A waveguide of width 5 with three bulges

x | 0 | 3 | 9 | 11 | 13 | 17 | 19 | 20 | 24 | 30 | 33 | 36
ceiling | 5 | 4 | 3 | 3 | 6 | 8 | 5 | 8 | 10 | 7 | 10 | 5
floor | 0 | 0 | 0 | 0 | 0 | 0 | 0 | 0 | 0 | 0 | 0 | 0

Two hard walls run straight between these heights, and level beyond them. Bound the eigenvalues λₙ of −∇² below the continuum.

Bounds are rounded outwards (lower ones down, upper ones up), and all levels with the potential V are rounded down. Gaps and percentages come from the printed numbers.

The continuum's edge is π²/25 = 0.3947842. A cross-section of width w costs at least V = π²/w², so the lowest level of −f″ + Vf is a lower bound. Trial states f(x) times the local transverse ground state instead see W = V + (π²(a² + ab + b²)/3 + (a − b)²/4)/w², where a and b are the floor's and ceiling's slopes. So every level of −f″ + Wf is an upper bound (Born–Huang).

x | w | a, b | Ww²
0 to 3 | 5 to 4 | 0, −1/3 | 28π²/27 + 1/36 = 10.26
3 to 9 | 4 to 3 | 0, −1/6 | 109π²/108 + 1/144 = 9.968
9 to 11 | 3 | 0, 0 | π² = 9.870
11 to 13 | 3 to 6 | 0, 3/2 | 7π²/4 + 9/16 = 17.83
13 to 17 | 6 to 8 | 0, 1/2 | 13π²/12 + 1/16 = 10.75
17 to 19 | 8 to 5 | 0, −3/2 | 7π²/4 + 9/16 = 17.83
19 to 20 | 5 to 8 | 0, 3 | 4π² + 9/4 = 41.73
20 to 24 | 8 to 10 | 0, 1/2 | 13π²/12 + 1/16 = 10.75
24 to 30 | 10 to 7 | 0, −1/2 | 13π²/12 + 1/16 = 10.75
30 to 33 | 7 to 10 | 0, 1 | 4π²/3 + 1/4 = 13.41
33 to 36 | 10 to 5 | 0, −5/3 | 52π²/27 + 25/36 = 19.70

At the energy edge − κ², the solution that decays on the left starts with f′/f = κ. By Sturm, a level lies lower exactly if f has a node or ends with f′/f < −κ. In unit steps, integrate with each step's least V at κ = 0.51, and with its largest W at κ = 0.44. The integration carries unrounded values.

to x | w there | least V | f′/f | largest W | f′/f
1 | 14/3 | 0.395 | 0.510 | 0.471 | 0.490
2 | 13/3 | 0.453 | 0.546 | 0.547 | 0.556
3 | 4 | 0.526 | 0.602 | 0.641 | 0.633
4 | 23/6 | 0.617 | 0.670 | 0.678 | 0.676
5 | 11/3 | 0.672 | 0.718 | 0.741 | 0.721
6 | 7/2 | 0.734 | 0.762 | 0.814 | 0.769
7 | 10/3 | 0.806 | 0.808 | 0.897 | 0.822
8 | 19/6 | 0.888 | 0.857 | 0.994 | 0.878
9 | 3 | 0.984 | 0.911 | 1.108 | 0.941
10 | 3 | 1.097 | 0.971 | 1.097 | 0.945
11 | 3 | 1.097 | 0.979 | 1.097 | 0.946
12 | 9/2 | 0.487 | 0.690 | 1.982 | 1.303
13 | 6 | 0.274 | 0.496 | 0.881 | 0.899
14 | 13/2 | 0.234 | 0.400 | 0.299 | 0.531
15 | 7 | 0.201 | 0.334 | 0.255 | 0.383
16 | 15/2 | 0.175 | 0.282 | 0.219 | 0.291
17 | 8 | 0.154 | 0.235 | 0.191 | 0.217
18 | 13/2 | 0.154 | 0.206 | 0.422 | 0.352
19 | 5 | 0.234 | 0.252 | 0.713 | 0.608
20 | 8 | 0.154 | 0.217 | 1.669 | 1.142
21 | 17/2 | 0.137 | 0.180 | 0.168 | 0.515
22 | 9 | 0.122 | 0.141 | 0.149 | 0.303
23 | 19/2 | 0.109 | 0.101 | 0.133 | 0.178
24 | 10 | 0.099 | 0.059 | 0.119 | 0.079
25 | 19/2 | 0.099 | 0.021 | 0.119 | −0.005
26 | 9 | 0.109 | −0.004 | 0.133 | −0.075
27 | 17/2 | 0.122 | −0.017 | 0.149 | −0.139
28 | 8 | 0.137 | −0.016 | 0.168 | −0.201
29 | 15/2 | 0.154 | 0.004 | 0.191 | −0.265
30 | 7 | 0.175 | 0.044 | 0.219 | −0.335
31 | 8 | 0.154 | 0.061 | 0.274 | −0.392
32 | 9 | 0.122 | 0.045 | 0.210 | −0.630
33 | 10 | 0.099 | 0.008 | 0.166 | −1.837
34 | 25/3 | 0.099 | −0.028 | 0.284 | node
35 | 20/3 | 0.142 | −0.021 | 0.443 | –
36 | 5 | 0.222 | 0.065 | 0.788 | –

The first ends above −0.51 with no node, so no level is below 0.1346. The second has a node, so λ₁ ≤ 0.2012. These and finer steps give these levels, where with V only the first is a bound:

step | levels with V | with W
1 | 0.1445, 0.2015, 0.2665, 0.3596 | 0.1979, 0.3256
1/4 | 0.1537, 0.2177, 0.2839, 0.3730 | 0.1878, 0.3024, 0.38962
1/32 | 0.1565, 0.2230, 0.2901, 0.3772 | 0.1850, 0.2961, 0.3799

Cutting off a lead 1.5 widths down with a Robin wall of coefficient κ leaves a tail that costs at least its threshold minus κ². So λₙ is at least the smaller of that and the cut region's n-th level, which finite elements bound by Lehmann–Goerisch. The same functions, with tails that decay at the rate κ, give upper bounds. Binding is the edge minus the upper bound.

n | κ | lower | upper | binding/edge | gap/binding
1 | 0.4701 | 0.173664 | 0.173668 | 56.0% | 0.0018%
2 | 0.368 | 0.259295 | 0.259308 | 34.3% | 0.0096%
3 | 0.2546 | 0.329862 | 0.329900 | 16.4% | 0.059%

Neumann cuts at x = 0 and 36 leave level 4 at or above 0.4006, so exactly three levels lie below the edge. Of the binding energies of the first three, in steps of 1/32, V gives 108%, 127% and 161%, and W gives 95%, 73% and 23%. The stepped V also has one spurious level.